Bounding an observable with 2-RDM conditions: 10 electrons in 7 orbitals of SCl⁺ at 2.20 Å

SCl⁺, with its nuclei 2.20 Å apart along z. We keep 10 electrons in 7 localized ROHF/cc-pVDZ orbitals of the triplet, and freeze the other 22. Filled in the mean field: 1 = s(S), 2 = σ(S–Cl), 3 = px(Cl), 4 = py(Cl). Half filled: 5 = px(S), 6 = py(S). Empty: 7 = σ*(S–Cl).

H = Σ h_pq E_pq + ½ Σ (pq|rs)(E_pq E_rs − δ_qr E_ps), where E_pq = a_p†a_q + b_p†b_q, and a and b annihilate up and down electrons. Our bounds are for this finite model, defined by these rounded integrals, with h_pq = h_qp, (pq|rs) = (qp|rs) = (rs|pq) and all others zero. Repulsion integrals under 4 were replaced by their mean field. All energies are in millihartree.
h11 = −4201, h22 = −4364, h33 = −3818, h44 = −3818, h55 = −3774, h66 = −3774, h77 = −3784, h12 = −286, h17 = −225, h27 = 23, h35 = −42, h46 = −42
(11|11) = 561, (11|22) = 366, (11|33) = 221, (11|44) = 221, (11|55) = 491, (11|66) = 491, (11|77) = 355, (22|22) = 508, (22|33) = 385, (22|44) = 385, (22|55) = 368, (22|66) = 368, (22|77) = 431, (33|33) = 511, (33|44) = 456, (33|55) = 250, (33|66) = 243, (33|77) = 376, (44|44) = 511, (44|55) = 243, (44|66) = 250, (44|77) = 376, (55|55) = 490, (55|66) = 436, (55|77) = 345, (66|66) = 490, (66|77) = 345, (77|77) = 409
(12|12) = 37, (13|13) = 4, (14|14) = 4, (15|15) = 105, (16|16) = 105, (17|17) = 50, (23|23) = 22, (24|24) = 22, (25|25) = 15, (26|26) = 15, (27|27) = 121, (34|34) = 27, (35|35) = 27, (37|37) = 18, (46|46) = 27, (47|47) = 18, (56|56) = 27, (57|57) = 17, (67|67) = 17
(11|12) = −14, (11|17) = −28, (11|27) = 119, (11|35) = 57, (11|46) = 57, (22|12) = 49, (22|17) = 52, (22|27) = −4, (22|35) = 4, (22|46) = 4, (33|12) = 19, (33|17) = 38, (33|27) = −104, (33|35) = −60, (33|46) = −49, (44|12) = 19, (44|17) = 38, (44|27) = −104, (44|35) = −49, (44|46) = −60, (55|12) = 13, (55|17) = 8, (55|27) = 92, (55|35) = 53, (55|46) = 43, (66|12) = 13, (66|17) = 8, (66|27) = 92, (66|35) = 43, (66|46) = 53, (77|12) = 21, (77|17) = 28, (77|27) = −19, (77|35) = −6, (77|46) = −6
(12|17) = 41, (12|27) = 8, (13|15) = 19, (13|25) = 4, (13|57) = 4, (14|16) = 19, (14|26) = 4, (14|67) = 4, (15|23) = 12, (15|25) = 11, (15|57) = 13, (16|24) = 12, (16|26) = 11, (16|67) = 13, (17|27) = −8, (23|25) = 6, (23|37) = −15, (23|57) = 10, (24|26) = 6, (24|47) = −15, (24|67) = 10, (25|37) = 5, (25|57) = 15, (26|47) = 5, (26|67) = 15, (27|35) = 45, (27|46) = 45, (34|36) = −6, (34|45) = −6, (34|56) = 4, (35|46) = 22, (36|56) = 5, (45|56) = 5

We want two-sided bounds on A = d4, the probability that py(Cl) is doubly occupied, in the lowest triplet. Which conditions matter for it? The variational 2-RDM (two-electron reduced density matrix) lower bound, or bootstrap, is a semidefinite program. Its unknowns are the one- and two-body moments (expectation values), and it minimizes ⟨H⟩ under conditions that the true state meets. The moments that it finds, the minimizer, need not be those of any state. They can be taken real, and averaged over spin rotations and the changes of orbitals' signs that leave H unchanged. For an open shell, averaging over rotations makes the program smaller but the bound weaker. We start with the sum rules ⟨N⟩ = 10, ⟨E_pq N⟩ = 10⟨E_pq⟩ and ⟨S²⟩ = 2, and with ⟨O†O⟩ ≥ 0 for every O that removes two electrons (the P condition), adds two (Q) or moves one (G). To bound A, we minimize ⟨A⟩ or ⟨−A⟩ instead, with the ceiling ⟨H⟩ ≤ −24468.96, which is just above the energy of CISD (up to two electrons moved from 2222110). We build several such CI states with the help of the exact eigenvector, and pick one with a small error. At each step we try further conditions, going on to larger ones, up to a limit, if none gains much. We shortlist them by their results, and from that list keep the cheapest that narrows the range at least three quarters as much as the best. Tables also give the gain in the energy bound.

For orbital 1, say, n1 = E11, m1 = 2 − n1, q1 = n1 − 1, S1 is its spin, and z1, s1 and d1 project on zero, single and double occupation. A configuration lists the number of electrons in each orbital. We compare with a trial state, here the lowest triplet eigenvector, at −24470.152. Its main configurations, with their weights rounded down, are 2222110 90.8%, 2022112 1.6%, 2212210 1.5%, 2221120 1.5%, 2112211 1.3%, 2121121 1.3%. Numbers are computed in floating point unless they are called proved. Proved bounds are rounded outwards. Unproved energies and gains can be off by 1 in their last digit, as we round them so that they add up. Working uses the printed numbers, an expectation value given without working uses the unrounded moments, and a 0 may be a small number rounded.

The trial state has ⟨A⟩ = 0.9667. Adding λA to H, made Hermitian, would change its energy by λ⟨A⟩ − ½χλ² to second order, with χ = 0.448 per hartree. So actual states with a small extra energy g can shift ⟨A⟩ by about √(2χg). P, Q and G bound the energy by −24476.129, which is g = 7.169 below the ceiling, and that suggests a range of ±0.0801. Diagonalizing H + λA for all λ shows that actual triplet states within that g shift it by −0.1307 and +0.0333 at most.

Step 1. The range is 0.8201 to 1.0000, a width of 0.1799. We always look at the end that is further from the trial state's value. Here that is the lower end, the minimizer of ⟨A⟩. We show a few of the moments, rounded, in units of 10⁻⁴. We mostly pick ones that differ a lot from the trial state's, or that A or a test below depends on.
moment | meaning | trial state | minimizer
d4 | py(Cl) doubly occupied | 9667 | 8201
m4 | holes in py(Cl) | 340 | 1815
s6 | py(S) singly occupied | 9674 | 8420
m2q5 | holes in σ(S–Cl) times excess electrons in px(S) | 140 | 16
m4q6 | holes in py(Cl) times excess electrons in py(S) | 325 | 1679
E72 | an electron from σ(S–Cl) to σ*(S–Cl) | −915 | −1782
E64n6 | an electron from py(Cl) to py(S), times electrons in py(S) | 1147 | 2941
Against the trial state, the minimizer changes the terms of H that move no electrons by +50.23. Among the others, it saves most on moving an electron from σ(S–Cl) to σ*(S–Cl) (−28.78), then two electrons from σ(S–Cl) and py(Cl) to py(S) and σ*(S–Cl) (−11.18).

In the first two steps we search separately for broken equations ⟨[H, E_pq]⟩ = 0, and may reserve a numbered test for one of them, even if other kinds of test promise more. To find the other numbered tests, we scan thousands of simple inequalities at the minimizer, and pick a few that it breaks, favouring short ones with a large estimated gain.

(1) An eigenstate's energy doesn't change to first order when py(S) is rotated into py(Cl), so ⟨[H, E46]⟩ = 0. We write out the commutator's largest terms, with the moments as plain numbers, and add the others last.
⟨[H, E46]⟩ = ⟨56.5 − 186 E64n6 − 196 E72E64 − 53 s6 − 75 E72 − 43 E64 − 60 m4 + …⟩ = 56.5 − 186(0.2941) − 196(−0.2787) − 53(0.842) − 75(−0.1782) − 43(0.2943) − 60(0.1815) + (−24.38) ≈ −22.76, which is impossible.

(2) X = m4 − q6, or 3 less the electrons in py(Cl) and py(S), takes integer values, so X² ≥ X.
⟨X⟩ = ⟨m4 − q6⟩ = 1815 − 1541 = 274
⟨X²⟩ = ⟨1 + m4 + 2 z4 − s6 − 2 m4q6⟩ = 10000 + 1815 + 2(16) − 8420 − 2(1679) = 69
⟨½X(X − 1)⟩ = ½(69) − ½(274) = −102.5, which is impossible. The trial state gives 7.5.

(3) An orbital that is empty or doubly occupied acts as a spin ½ (Anderson's pseudospin), which adding a pair flips. W = ¼[(n2 − 1)(n5 − 1) + (E25² + E52²)] is a product of the pseudospins of σ(S–Cl) and px(S). It is ¼ or −¾ if neither is singly occupied, and otherwise 0. So W ≤ ¼(1 − s5).
⟨¼(1 − s5) − W⟩ = ⟨¼ − ¼ q5 − ¼ s5 + ¼ m2q5 − ½ E52²⟩ = 2500 − ¼(368) − ¼(9622) + ¼(16) − ½(50) = −18.5, which is impossible. The trial state gives 36.

Erdahl's T1 condition is ⟨O†O + OO†⟩ ≥ 0 for any sum O of products of three annihilators. The three-body terms cancel. T2 is like T1, but for products of a creator followed by two annihilators. Braces limit O to some orbitals. Three sets in braces give the orbitals for each of O's three factors. Doublet or quartet limits O to that spin. We can ask that a few orbitals have a positive reduced density matrix, with only the electron numbers and spins that the other orbitals can complete. Its higher moments are new unknowns, shared with any other condition on those orbitals. The Brillouin conditions are ⟨[H, E_pq]⟩ = 0, which holds in any eigenstate.
A condition's cost is its number of Lagrange multipliers: one for an equation or inequality, and r(r + 1)/2 for each spin block with r rows, which makes 3724 for P, Q and G.
To search for good orbitals for a type of condition, we estimate the gains of many choices for the end that we look at, solve with up to three of the most promising, and list the best for that end. Other candidates may just take the orbitals of a numbered test. In all we solve with 12 conditions, and list 9.
condition | cost | energy gain | least ⟨A⟩ | greatest ⟨A⟩ | width
(2) alone | 1 | 0.000 | 0.8207 | 1.0000 | 0.1793
(3) alone | 1 | 0.000 | 0.8204 | 1.0000 | 0.1796
(1) alone | 1 | 0.000 | 0.8425 | 1.0000 | 0.1575
density matrix of {2,5} | 14 | 0.002 | 0.8207 | 1.0000 | 0.1793
Brillouin conditions | 21 | 0.000 | 0.8478 | 0.9999 | 0.1521
(2) for every choice of orbitals | 21 | 0.018 | 0.8210 | 1.0000 | 0.1790
quartet T1 on {1,2,3,4,5} | 55 | 0.000 | 0.8201 | 1.0000 | 0.1799
T2 on {4,5,6}†{2,7}{1,2,7} | 345 | 1.365 | 0.8280 | 0.9997 | 0.1717
T1 on {2,7}{1,5,6,7}{2,5,6,7} | 510 | 0.670 | 0.8244 | 0.9998 | 0.1754
The Brillouin conditions close 0% of the energy gap, but 15% of the range. We keep (1) alone.

Step 2. We look at the lower end, the minimizer of ⟨A⟩.
moment | meaning | trial state | minimizer
d4 | py(Cl) doubly occupied | 9667 | 8425
m4 | holes in py(Cl) | 340 | 1607
q6 | excess electrons in py(S) | 325 | 917
S4·S7 | spin correlation of py(Cl) and σ*(S–Cl) | 16 | 227
E72 | an electron from σ(S–Cl) to σ*(S–Cl) | −915 | −1788

(4) X = q5 + q6 − m3, the electrons in px(Cl), px(S) and py(S) less 4, takes integer values, so X² ≥ X.
⟨X⟩ = ⟨q5 + q6 − m3⟩ = 648 + 917 − 335 = 1230
⟨X²⟩ = ⟨2 + m3 + 2 z3 − s5 − s6 − 2 m3q5 − 2 m3q6 + 2 q5q6⟩ = 20000 + 335 + 2(13) − 9331 − 8983 − 2(290) − 2(80) + 2(−146) = 1015
⟨½X(X − 1)⟩ = ½(1015) − ½(1230) = −107.5, which is impossible. The trial state gives 22.9.

(5) The spin of py(Cl) can couple to σ*(S–Cl) only while that holds one electron, and S4·S7 is −¾ in a singlet and ¼ in a triplet. So S4·S7 ≤ ¼ s7.
⟨¼ s7 − S4·S7⟩ = ¼(668) − 227 = −60, which is impossible. The trial state gives 77.

T2′ extends T2 by letting each of its two squares add its own single annihilators, on any of the same orbitals, to O.
We solve with 30 conditions, and list 10. From a long list like this one we also drop some at random, but never the best of all for that end.
condition | cost | energy gain | least ⟨A⟩ | greatest ⟨A⟩ | width
(4) alone | 1 | 0.000 | 0.8430 | 1.0000 | 0.1570
density matrix of {4,7} | 14 | 0.000 | 0.8430 | 1.0000 | 0.1570
Brillouin conditions | 21 | 0.000 | 0.8478 | 0.9999 | 0.1521
quartet T2 on {1,2,5} | 45 | 0.007 | 0.8430 | 1.0000 | 0.1570
density matrix of {2,5,7} | 77 | 1.214 | 0.8576 | 0.9997 | 0.1421
density matrices of {2,3,5,7} and {2,4,6,7} | 854 | 2.517 | 0.8757 | 0.9983 | 0.1226
T1 on {1,2,5,6,7} | 875 | 0.783 | 0.8452 | 0.9998 | 0.1546
T2′ on {2,4,6,7}†{2,7}{2,4,6,7} | 1806 | 0.741 | 0.8494 | 0.9998 | 0.1504
T1 on {1,2,4,5,6,7} | 2695 | 0.942 | 0.8473 | 0.9998 | 0.1525
quartet T2 on {1,2,4,5,6,7} | 4095 | 0.800 | 0.8528 | 0.9998 | 0.1470
The Brillouin conditions close 0% of the energy gap, and 3% of the range. We keep the density matrices of {2,3,5,7} and {2,4,6,7}.

Step 3. We look at the lower end, the minimizer of ⟨A⟩.
moment | meaning | trial state | minimizer
d4 | py(Cl) doubly occupied | 9667 | 8757
m4 | holes in py(Cl) | 340 | 1258
s6 | py(S) singly occupied | 9674 | 8813
E72 | an electron from σ(S–Cl) to σ*(S–Cl) | −915 | −1738
E72E64 | electrons from σ(S–Cl) to σ*(S–Cl) and from py(Cl) to py(S) | −1534 | −2746

Three-positivity is ⟨O†O⟩ ≥ 0 for every O with terms of degree one and three, with the three-body moments as new unknowns.
We solve with 26 conditions, and list 10.
condition | cost | energy gain | least ⟨A⟩ | greatest ⟨A⟩ | width
Brillouin conditions | 21 | 0.003 | 0.8815 | 0.9982 | 0.1167
quartet T2 on {1,2,5,7} | 300 | 0.011 | 0.8761 | 0.9982 | 0.1221
density matrix of {1,2,6,7} | 427 | 0.676 | 0.8824 | 0.9972 | 0.1148
T1 on {1,2,3,4,7} | 875 | 0.077 | 0.8758 | 0.9981 | 0.1223
T2′ on {1,4,6}†{6,7}{2,4,7} | 1066 | 0.060 | 0.8771 | 0.9982 | 0.1211
three-positivity on {1,2,7} | 1094 | 0.091 | 0.8761 | 0.9980 | 0.1219
T1 on {1,2,3,4,6,7} | 2695 | 0.089 | 0.8760 | 0.9981 | 0.1221
T2 on {1,2,4,6,7}†{1,2,6}{1,2,4,6,7} | 6600 | 0.148 | 0.8784 | 0.9980 | 0.1196
T2′ on {1,2,4,6,7}†{1,2,7}{1,4,6,7} | 7140 | 0.401 | 0.8807 | 0.9976 | 0.1169
T2′ on {1,2,4,5,6,7}†{1,2,4,7}{1,5,6,7} | 19371 | 1.295 | 0.8923 | 0.9958 | 0.1035
We keep T2′ on {1,2,4,5,6,7}†{1,2,4,7}{1,5,6,7}.

Step 4. We look at the lower end, the minimizer of ⟨A⟩.
moment | meaning | trial state | minimizer
d4 | py(Cl) doubly occupied | 9667 | 8923
m4 | holes in py(Cl) | 340 | 1093
s6 | py(S) singly occupied | 9674 | 8945
E72 | an electron from σ(S–Cl) to σ*(S–Cl) | −915 | −1626
E72E64 | electrons from σ(S–Cl) to σ*(S–Cl) and from py(Cl) to py(S) | −1534 | −2586

A triangle inequality says that the probabilities of an occupation pattern on three spin orbitals and of its opposite have a nonnegative sum.
We solve with 16 conditions, and list 9.
condition | cost | energy gain | least ⟨A⟩ | greatest ⟨A⟩ | width
Brillouin conditions | 21 | 0.018 | 0.8990 | 0.9957 | 0.0967
T2 on {3,5}†{1,2,7}{1,2,7} | 192 | 0.012 | 0.8926 | 0.9958 | 0.1032
density matrix of {1,2,5,7} | 427 | 0.160 | 0.8947 | 0.9953 | 0.1006
all triangle inequalities | 728 | 0.000 | 0.8923 | 0.9958 | 0.1035
T1 on {1,2,3,4,7} | 875 | 0.002 | 0.8924 | 0.9958 | 0.1034
T1 on {1,2,3,4,6,7} | 2695 | 0.004 | 0.8927 | 0.9958 | 0.1031
T2′ on {1,2,3,5,7}†{1,2,7}{1,2,5,7} | 4120 | 0.044 | 0.8929 | 0.9956 | 0.1027
all of T1 | 6958 | 0.012 | 0.8929 | 0.9958 | 0.1029
T2 on {3,4,5,6,7}†{3,5,6,7}{3,4,5,6,7} | 8535 | 0.012 | 0.8926 | 0.9958 | 0.1032
We keep the Brillouin conditions.

In one more step we solve with 8 conditions, but the one that we would keep narrows the range by only 2%. We stop without it.

For comparison, we add whole conditions to P, Q and G in place of ours.
condition | cost | energy gap | width | width with the Brillouin conditions too
all of T1 | 6958 | 4.817 | 0.1701 | 0.1464
all of T2′ | 74781 | 0.824 | 0.0886 | 0.0747

For the member of the multiplet with Sz = S, which S₊ annihilates, instead of the average over rotations, P, Q and G alone would cost 10675 and leave an energy gap of 1.882.

For the conditions that we kept, the Lagrange multipliers write A and −A as constants plus terms with nonnegative expectation values (sum-of-squares certificates, too long to print). Rounding them and the trial state, checking in exact arithmetic and rounding the result outwards proves 0.8989 ≤ ⟨A⟩ ≤ 0.9957.